The transverse-field Ising model on an 11-site fragment of the body-centred cubic lattice, at Γ = 3

With Pauli matrices on 11 sites, H = C − Γ Σ Xᵢ and C = Σ J ZᵢZⱼ over 14 bonds:
J = −1 on 1–3, 1–4, 2–3, 2–4, 3–5, 3–6, 4–6, 5–7, 7–8, 7–9, 7–10, 8–11, 9–11, 10–11
Bound the lowest energy E₀.

Bounds are rounded outwards (lower ones down, upper ones up), and the values g(b) are rounded down before they are summed. Errors come from the printed bounds.

C is least, −14, in 2 configurations, such as all up. So −14 − 11×3 = −47 ≤ E₀ ≤ −33, the energy with every X = 1. Give each site half of its bonds' energy, of size at most ½Σ|J|. Xᵢ anticommutes with that, so E₀ ≥ −7×√(3² + 1²) − 2×√(3² + 1.5²) − 2×√(3² + 2²) ≥ −36.056.

No off-diagonal element is positive, so E₀ ≥ min Hψ/ψ over configurations, for any ψ > 0 (Barta). Take ψ = r^(C/2) with r = 0.852. If flipping site i raises C by 2bᵢ, then Hψ/ψ = Σ g(bᵢ) with g(b) = −b/2 − 3×0.852ᵇ, which is at least −3.581 at b = 4, −3.356 at 3, −3.178 at 2, −3.056 at 1, −3 at 0, −3.022 at −1, −3.133 at −2, −3.351 at −3, −3.694 at −4. The worst configuration at each value of C:
C | configurations | down spins of the worst | Hψ/ψ
−14 | 2 | {} | 2g(4) + 2g(3) + 7g(2) ≥ −36.12
−12 | 4 | {1,2,3,4,6} | g(4) + 2g(3) + 7g(2) + g(0) ≥ −35.539
−10 | 14 | {1} | g(4) + g(3) + 7g(2) + g(1) + g(−2) ≥ −35.372
−8 | 56 | {4} | 2g(4) + g(3) + 4g(2) + 3g(0) + g(−3) ≥ −35.581
−6 | 106 | {3} | g(4) + 2g(3) + 3g(2) + 4g(0) + g(−4) ≥ −35.521
−4 | 188 | {1,2,4,5,6} | 2g(3) + 4g(2) + 3g(0) + g(−2) + g(−4) ≥ −35.251
−2 | 390 | {1,2,6} | g(4) + g(3) + 4g(2) + 4g(−2) + g(−3) ≥ −35.532
0 | 528 | {3,4} | g(4) + g(3) + 3g(2) + g(0) + 3g(−2) + g(−3) + g(−4) ≥ −35.915
2 | 390 | {1,2,5,6} | g(3) + 4g(2) + 4g(−2) + g(−3) + g(−4) ≥ −35.645
4 | 188 | {3,4,8} | 3g(2) + g(1) + g(0) + 4g(−2) + g(−3) + g(−4) ≥ −35.167
6 | 106 | {1,2,3,5,6,8,9,10} | g(4) + 4g(0) + 3g(−2) + 2g(−3) + g(−4) ≥ −35.376
8 | 56 | {3,4,7} | g(3) + 3g(0) + 4g(−2) + g(−3) + 2g(−4) ≥ −35.627
10 | 14 | {1,2,5,6,8,9} | g(2) + g(−1) + 7g(−2) + g(−3) + g(−4) ≥ −35.176
12 | 4 | {3,4,8,9,10} | g(0) + 7g(−2) + 2g(−3) + g(−4) ≥ −35.327
14 | 2 | {1,2,5,6,8,9,10} | 7g(−2) + 2g(−3) + 2g(−4) ≥ −36.021
So Barta's bound is E₀ ≥ −36.12.

The eigenvector certifies −34.25996 ≤ E₀ ≤ −34.25995. It has mean X ≈ 0.96, and weight ≈ 0.012 on the 2 minima of C. Optimized Barta and Rayleigh bounds, with sizes counted after symmetry, and errors from that upper end relative to the 1.25995 that it gains below −33:
  log ψ ∝ C (1 parameter): −36.088 (145%) and −34.231 (2.3%)
  a weight per bond (3 parameters): −36.062 (143%) and −34.231 (2.3%)
  + ZᵢZⱼ at distance 2 (7 parameters): −34.501 (19%) and −34.25930 (0.052%)
  + all ZᵢZⱼ (13 parameters): −34.361 (8.0%) and −34.25975 (0.016%)
  + any function of each bᵢ (16 parameters): −34.293 (2.6%) and −34.25990 (<0.01%)
Minimizing ⟨H⟩ subject only to ⟨O†O⟩ ≥ 0 needs no enumeration. It gives −34.302 (3.3%; 43 moments) with O spanned by 1 and single Paulis, −34.302 (3.3%; 67 moments) with bond ZZ too and −34.26042 (0.037%; 271 moments, 0.3 s) with all bond strings.

The two simple lower bounds at other fields, each retuned:
Γ | anticommutation ≥ | r | Barta ≥ | E₀ ≤
0.25 | −14.29 | 0.44 | −14.41 | −14.14
1 | −17.98 | 0.6702 | −18.15 | −16.35
10 | −110.97 | 0.9514 | −110.98 | −110.35